15 free fermions in a floor plan of eleven rectangles

· A · · ·
B C D E F
G H I · ·
J K · · ·

The lettered columns are 1, 2, 3, 2 and 1 wide, and the rows, from the top, 1, 1, 3 and 2 high. Spinless fermions fill the lowest 15 levels λₙ of the continuum −∇² in their union, which has hard walls. Bound each level and the total energy. Which particle numbers close a shell?

Bounds, including those on the gaps between levels, are rounded outwards (lower ones down, upper ones up). Gaps and percentages come from the printed bounds.

With area 35, the Li–Yau bound on the sum is 2π×15²/35 ≥ 40.39. Cutting the region into rectangles, and freeing each side that isn't entirely wall, lowers every level. A rectangle's levels are π² times the sum of (half-waves/length)² along x and y:

piece | size | hard on | levels/π²
A | 2×1 | left, right, top | (1/2)² + (1/2)² = 1/2; too high: 1 + (1/2)² = 5/4
BCGHJK | 3×6 | left, bottom | (1/6)² + (1/12)² = 5/144; (1/6)² + (1/4)² = 13/144; (1/6)² + (5/12)² = 29/144; (1/2)² + (1/12)² = 37/144; (1/2)² + (1/4)² = 5/16; (1/6)² + (7/12)² = 53/144; (1/2)² + (5/12)² = 61/144; (1/6)² + (3/4)² = 85/144; (1/2)² + (7/12)² = 85/144; too high: (5/6)² + (1/12)² = 101/144
DI | 3×4 | bottom, top | 0 + (1/4)² = 1/16; (1/3)² + (1/4)² = 25/144; 0 + (1/2)² = 1/4; (1/3)² + (1/2)² = 13/36; (2/3)² + (1/4)² = 73/144; 0 + (3/4)² = 9/16; too high: (1/3)² + (3/4)² = 97/144
EF | 3×1 | right, bottom, top | too high: (1/6)² + 1 = 37/36

Hard partitions raise every level:

piece | size | levels/π²
A | 2×1 | too high: (1/2)² + 1 = 5/4
BCDGHI | 6×4 | (1/6)² + (1/4)² = 13/144; (1/3)² + (1/4)² = 25/144; (1/6)² + (1/2)² = 5/18; (1/2)² + (1/4)² = 5/16; (1/3)² + (1/2)² = 13/36; (1/2)² + (1/2)² = 1/2; (2/3)² + (1/4)² = 73/144; (1/6)² + (3/4)² = 85/144; (1/3)² + (3/4)² = 97/144; (2/3)² + (1/2)² = 25/36; (5/6)² + (1/4)² = 109/144; (1/2)² + (3/4)² = 13/16; (5/6)² + (1/2)² = 17/18; too high: (2/3)² + (3/4)² = 145/144
EF | 3×1 | too high: (1/3)² + 1 = 10/9
JK | 3×2 | (1/3)² + (1/2)² = 13/36; (2/3)² + (1/2)² = 25/36; too high: (1/3)² + 1 = 10/9

Crouzeix–Raviart levels μₙ on triangles of diameter at most h give 1/λₙ ≤ 1/μₙ + (0.1893h)² (Liu). This proves λ₁₈ ≥ 9.03, which lets the Lehmann–Goerisch method turn 17 piecewise polynomial Ritz functions into lower bounds. Level by level, there are four lower bounds and two upper ones:

n | ≥ cut | ≥ enclosing 9×7 box | ≥ Liu | ≥ Lehmann | ≤ Ritz | ≤ partitioned
1 | 0.342 | 0.323 | 0.750 | 0.75482 | 0.75483 | 0.892
2 | 0.616 | 0.688 | 1.488 | 1.49497 | 1.49498 | 1.714
3 | 0.891 | 0.927 | 1.835 | 1.85081 | 1.85082 | 2.742
4 | 1.713 | 1.293 | 2.671 | 2.69461 | 2.69463 | 3.085
5 | 1.987 | 1.298 | 3.007 | 3.03365 | 3.03366 | 3.565
6 | 2.467 | 1.902 | 3.312 | 3.34439 | 3.34441 | 3.565
7 | 2.535 | 1.934 | 4.256 | 4.31834 | 4.31839 | 4.935
8 | 3.084 | 2.150 | 4.407 | 4.46406 | 4.46410 | 5.004
9 | 3.564 | 2.300 | 4.906 | 4.97128 | 4.97131 | 5.826
10 | 3.632 | 2.755 | 5.407 | 5.48649 | 5.48654 | 6.649
11 | 4.180 | 2.909 | 6.000 | 6.09750 | 6.09767 | 6.854
12 | 4.934 | 3.247 | 6.120 | 6.21718 | 6.21728 | 6.854
13 | 5.003 | 3.344 | 6.684 | 6.80089 | 6.80119 | 7.471
14 | 5.551 | 3.710 | 7.244 | 7.38527 | 7.38556 | 8.020
15 | 5.825 | 3.762 | 7.381 | 7.53684 | 7.53764 | 9.322

Below, bracketing sums the cut and partitioned columns, and the finer Liu row and the last row sum theirs. The other rows are separate runs. Rows with a polynomial degree use Lehmann–Goerisch and Ritz, on meshes that are plain or graded towards the re-entrant corners. Liu's totals are compared with the last upper bound.

method | size | total ≥ | total ≤ | gap/upper | time
bracketing | 4 and 4 pieces | 46.3 | 76.5 | 39% | –
Liu, h = 0.90 | 428 edges | 54.27 | – | 18% | 50 ms
Liu, h = 0.23 | 7184 edges | 65.46 | – | 1.5% | 0.8 s
degree 2 | 125 functions | no bound, as Ritz value 17 is 9.579 | 70.13 | – | 7 ms
degree 3 | 301 functions | 64.3 | 66.8 | 3.7% | 30 ms
degree 3, graded | 709 functions | 65.5 | 66.7 | 1.8% | 50 ms
degree 5, graded | 3201 functions | 66.4511 | 66.4531 | 0.0030% | 0.2 s

With λ₁₆ ≥ 8.25352, the lower bounds' mean spacing is 0.500. The widest proved gaps follow six particles (at least 0.973, or 1.9 spacings), three particles (at least 0.843, or 1.7 spacings) and one particle (at least 0.740, or 1.5 spacings). Even the narrowest, after eleven particles, is at least 0.11, so all 15 levels are simple.